The low levels of Be₂He₂H₅¹⁶⁺ as a piece of the honeycomb lattice

Nuclei 1–9, of charges 1, 4, 4, 1, 1, 1, 1, 2, 2, are fixed in the xy plane at (0,3), (1,2), (1,4), (3,0), (3,2), (3,4), (3,6), (4,1) and (4,5), with x in units of 0.25 and y in units of 0.25√3. An electron in ℝ³, at distances r₁, …, r₉ from them, has H = −½Δ − 1/r₁ − 4/r₂ − 4/r₃ − 1/r₄ − 1/r₅ − 1/r₆ − 1/r₇ − 2/r₈ − 2/r₉ in atomic units. Which levels lie below −13.005, and in what order?

Bounds are rounded outwards (lower ones down, upper ones up). Gaps come from the printed bounds.

The point group C₂v makes the sites within {2,3}, {4,7}, {5,6} and {8,9} equivalent. Its 4 symmetry sectors are named here by a function that belongs to each, about the centroid, (s) being the invariant one. The second level of (s) is called 2(s). One s orbital on each of the 9 sites spans 5×(s) and 4×(y), and the 27 p orbitals span 9×(s), 9×(y), 5×(z) and 4×(yz).

The table gives the distances Rᵢⱼ and, from their unrounded values, the potential of the other charges Zⱼ and ⟨H⟩ (rounded up) in each nucleus's own 1s orbital.
site | to 1 | to 2,3 | to 4,7 | to 5,6 | to 8,9 | Σ Zⱼ/Rᵢⱼ | 1s energy
1 | – | 0.5 (×2) | 1.5 (×2) | 0.866 (×2) | 1.32 (×2) | 22.7 | −12.9
2 | 0.5 | 0.866 | 1, 1.80 | 0.5, 1 | 0.866, 1.5 | 14.8 | −22.5
4 | 1.5 | 1, 1.80 | 2.60 | 0.866, 1.73 | 0.5, 2.18 | 13.9 | −10.4
5 | 0.866 | 0.5, 1 | 0.866, 1.73 | 0.866 | 0.5, 1.32 | 21.6 | −12.9
8 | 1.32 | 0.866, 1.5 | 0.5, 2.18 | 0.5, 1.32 | 1.73 | 14.4 | −14.8

By Birman–Schwinger, the levels below −(5.1)²/2 are as many as the eigenvalues above 5.1 of Σ ZᵢPᵢₙ/n, where Zᵢ is site i's charge and Pᵢₙ projects on its shell n of Sturmians (hydrogen orbitals with exponent 5.1) in the inner product of −½Δ + 13.005. Past shell N, replacing 1/n by 0 can only lower that count, and by 1/(N+1) only raise it. The larger count is finite once 17/(N+1) < 5.1, from N = 3 on. Interval arithmetic gives these numbers of levels in each sector, and of states in all:
N | (s) | (y) | (z) | others | states | time
2 | ≥1 | ≥0 | ≥0 | ≥0 | ≥1 | 20 ms
3 | 1–6 | 1–5 | 0–1 | 0–1 | 2–13 | 50 ms
4 | 2–4 | 1–2 | 0–1 | 0 | 3–7 | 70 ms
6 | 3–4 | 2 | 1 | 0 | 6–7 | 0.2 s
8 | 3 | 2 | 1 | 0 | 6 | 0.8 s
So exactly 6 states, not counting spin, lie below −13.005.

Moving the exponent from 5.1 until a count changes encloses each level E.
level | N=4 (0.4 s) | N=6 (0.5 s) | N=10 (5.7 s) | functions | last gap/(−E)
1(s) | [−25.9, −20.7] | [−24.6, −23.0] | [−24.17, −23.88] | 1005 | 1%
2(s) | [−17.8, −13.7] | [−16.84, −15.87] | [−16.656, −16.556] | 1005 | 0.6%
3(s) | [−15.8, −10.4] | [−14.4, −13.0] | [−14.14, −14.01] | 1005 | 0.9%
1(y) | [−24.2, −17.2] | [−22.2, −19.7] | [−21.59, −21.14] | 975 | 2%
2(y) | [−17.0, −10.6] | [−15.5, −13.5] | [−15.08, −14.81] | 975 | 2%
1(z) | [−14.9, −12.0] | [−14.39, −13.87] | [−14.311, −14.274] | 755 | 0.3%
Of 11 pairs of levels in different sectors, these columns order 4, 8 and 11. N = 10 proves 1(s) < 1(y) < 2(s) < 2(y) < 1(z) < 3(s).

The first excitation, to 1(y), costs between 2.29 and 3.03.

With all lengths times 0.5, N = 10 gives 1(s) in [−38.840, −38.746], 1(y) in [−29.44, −29.30], 2(s) in [−24.128, −24.067], 2(y) in [−17.81, −17.62], 1(z) in [−20.753, −20.737] and 3(s) in [−18.618, −18.574]. So on the way 2(y) crosses 1(z) and 2(y) crosses 3(s).